The transverse-field Ising model on a 7-site fragment of the triangular lattice, at Γ = 3

With Pauli matrices on 7 sites, H = C − Γ Σ Xᵢ and C = Σ J ZᵢZⱼ over 8 bonds:
J = 1 on 1–2, 1–3, 2–3, 3–4, 4–6, 5–6, 5–7, 6–7
Bound the lowest energy E₀.

Bounds are rounded outwards (lower ones down, upper ones up), and the values g(b) are rounded down before they are summed. Errors come from the printed bounds.

C is least, −4, in 18 configurations, such as {3,6} down, which frustrates 1–2, 5–7. So −4 − 7×3 = −25 ≤ E₀ ≤ −21, the energy with every X = 1. Give each site half of its bonds' energy, of size at most ½Σ|J|. Xᵢ anticommutes with that, so E₀ ≥ −5×√(3² + 1²) − 2×√(3² + 1.5²) ≥ −22.520.

No off-diagonal element is positive, so E₀ ≥ min Hψ/ψ over configurations, for any ψ > 0 (Barta). Take ψ = r^(C/2) with r = 0.857. If flipping site i raises C by 2bᵢ, then Hψ/ψ = Σ g(bᵢ) with g(b) = −b/2 − 3×0.857ᵇ, which is at least −3.389 at b = 3, −3.204 at 2, −3.071 at 1, −3 at 0, −3.001 at −1, −3.085 at −2, −3.267 at −3. The worst configuration at each value of C:
C | configurations | down spins of the worst | Hψ/ψ
−4 | 18 | {3,6} | 2g(3) + g(2) + 4g(0) ≥ −21.982
−2 | 36 | {3,5} | g(3) + g(2) + 4g(0) + g(−1) ≥ −21.594
0 | 30 | {1,2,4} | g(3) + g(2) + 2g(0) + g(−1) + 2g(−2) ≥ −21.764
2 | 24 | {3} | g(3) + 3g(0) + 2g(−2) + g(−3) ≥ −21.826
4 | 14 | {1} | g(2) + g(0) + g(−1) + 3g(−2) + g(−3) ≥ −21.727
6 | 4 | {1,2,3} | g(0) + g(−1) + 4g(−2) + g(−3) ≥ −21.608
8 | 2 | {} | 5g(−2) + 2g(−3) ≥ −21.959
So Barta's bound is E₀ ≥ −21.982.

The eigenvector certifies −21.59206 ≤ E₀ ≤ −21.59205. It has mean X ≈ 0.97, and weight ≈ 0.25 on the 18 minima of C. Optimized Barta and Rayleigh bounds, with sizes counted after symmetry, and errors from that upper end relative to the 0.59205 that it gains below −21:
  log ψ ∝ C (1 parameter): −21.976 (65%) and −21.5889 (0.53%)
  a weight per bond (3 parameters): −21.795 (34%) and −21.5899 (0.36%)
  + ZᵢZⱼ at distance 2 (5 parameters): −21.629 (6.2%) and −21.59200 (<0.01%)
  + all ZᵢZⱼ (7 parameters): −21.609 (2.9%) and −21.59204 (<0.01%)
  + any function of each bᵢ (8 parameters): −21.5957 (0.62%) and −21.59204 (<0.01%)
Minimizing ⟨H⟩ subject only to ⟨O†O⟩ ≥ 0 needs no enumeration. It gives −21.6017 (1.6%; 24 moments) with O spanned by 1 and single Paulis, −21.6017 (1.6%; 41 moments) with bond ZZ too and −21.59206 (<0.01%; 167 moments) with all bond strings.

The two simple lower bounds at other fields, each retuned, with wC shared out among the sites and the rest bounded by C's minimum:
Γ | w | anticommutation ≥ | r | Barta ≥ | E₀ ≤
0.25 | 0.1 | −5.53 | 0.43 | −5.09 | −4.79
1 | 0.5 | −10.10 | 0.682 | −9.10 | −8.46
10 | 1 | −70.48 | 0.9521 | −70.34 | −70.19